Vibrational levels v = 0 to 6 of ¹³⁷Ba⁷⁹Br

The ²Σ⁺ state of ¹³⁷Ba⁷⁹Br, not rotating and with electron spin ignored, is modelled in cm⁻¹ on the whole line by

H = −0.4849 d²/dx² + V, V = 18310y² + 1000y³ + 900y⁴ − 400y⁵, y = 1 − e⁻ˣ < 1.

Here x = 1.2(r − 2.894) for a bond length r in Å, and the reduced mass 50.061 u gives the kinetic coefficient K = 0.4849. V was fitted to CCSD(T)/def2-TZVPP energies from 2.63 to 3.24 Å (rms error 0.6 cm⁻¹ about its unrounded minimum) and made to keep a single well outside that range; the rounded numbers define H.

Enclose the eigenvalues E₀ < … < E₆. Could a single Morse curve have these 7 levels? All claims are about this model, not about experiment.

Bounds, including derived ones and any figure marked "at least", are rounded outwards (lower ones down, upper ones up). Unless stated otherwise, widths and differences come from the printed numbers.

A lower bound on E₆ from a trial function needs one on E₇ first. The Morse curve M = 18200(y + 0.0015)² − 4 lies under V, since V − M ≈ 3.959 − 54.6y + 110y² + 1000y³ + 900y⁴ − 400y⁵ is never negative for y ≤ 1 (Sturm's theorem). Its levels, 188.1667(v + ½) − 0.4849(v + ½)² − 4, are lower bounds by the min–max principle: E₀ ≥ 89.9, E₁ ≥ 277.1, E₂ ≥ 463.3, E₃ ≥ 648.6, E₄ ≥ 832.9, E₅ ≥ 1016.2, E₆ ≥ 1198.5 and E₇ ≥ 1379.9.

As trial functions take φ_v = exp(−(194.4 − v)x − 194.7e⁻ˣ) L_v^(388.8 − 2v)(389.4e⁻ˣ), with L a Laguerre polynomial. They are the eigenfunctions of a Morse curve close to 18382(y + 0.00103)², and their mean energies ε and variances σ² are rational. Kato's inequalities, ε − σ²/(β − ε) ≤ E_v ≤ ε + σ²/(ε − α) for E_(v−1) ≤ α < ε < β ≤ E_(v+1), pass each level's best bound so far to its neighbour. Going down, the first step is 1207.4839 − 13.46/(1379.9 − 1207.4839) for E₆. Going up from E₀ ≤ 94.141, the first step is 281.7575 + 5.459/187.6165 for E₁.

v | ε | σ² | lower | upper
0 | 94.1409 | 2.468 | 94.127 | 94.141
1 | 281.7575 | 5.459 | 281.728 | 281.787
2 | 468.5524 | 5.535 | 468.522 | 468.583
3 | 654.5240 | 4.557 | 654.499 | 654.549
4 | 839.6709 | 4.356 | 839.647 | 839.695
5 | 1023.9913 | 6.734 | 1023.954 | 1024.028
6 | 1207.4839 | 13.46 | 1207.405 | 1207.558

Lehmann's method uses all functions at once: if (H − λ)(H − 1379.9) is negative on a j-dimensional space, at least j levels lie between λ and 1379.9, and as at most 7 lie below that, E_(7−j) > λ. Take exp(−(188.4 + k)x − 194.7e⁻ˣ) for k = 0, …, N − 1, which span φ₀ to φ₆ at N = 7. With Ritz values from above, the widths for some of the levels, in parts per million of the fundamental (187.6 cm⁻¹), are as follows. The first row is the table above, and the others are taken before rounding. Only the first row's time includes optimizing the exponents.

functions | E₀ | E₁ | E₃ | E₄ | E₅ | E₆ | time
one each | 75 | 310 | 270 | 260 | 390 | 820 | 700 ms
N = 7 | <0.001 | <0.001 | 1.1 | 32 | 75 | 340 | 8 ms
N = 11 | <0.001 | <0.001 | <0.001 | <0.001 | 0.0047 | 0.25 | 10 ms
N = 15 | <0.001 | <0.001 | <0.001 | <0.001 | <0.001 | <0.001 | 20 ms

For v = 2 and 3, ε is provably below E_v (by up to 0.0030), so the mean alone would have been a false upper bound. The best of these enclosures for ¹³⁷Ba⁷⁹Br, rounded outwards, are:

v | E_v | E_v − 2E_(v−1) + E_(v−2)
0 | [94.12819, 94.12820] | –
1 | [281.75495, 281.75496] | –
2 | [468.55508, 468.55509] | [−0.82665, −0.82661]
3 | [654.52703, 654.52704] | [−0.82820, −0.82816]
4 | [839.66926, 839.66927] | [−0.82974, −0.82970]
5 | [1023.98022, 1023.98023] | [−0.83129, −0.83125]
6 | [1207.45842, 1207.45843] | [−0.83278, −0.83274]

A Morse spectrum has equal second differences, so these levels are not one. Extrapolating it from the lowest three gives 15E₂ − 24E₁ + 10E₀ for v = 6. That lies in [1207.48906, 1207.48955], and is too high by at least 0.030 cm⁻¹.

Gaps and ratios use the printed bounds unless stated. Intermediate decimals and uncertified values are each rounded from full precision.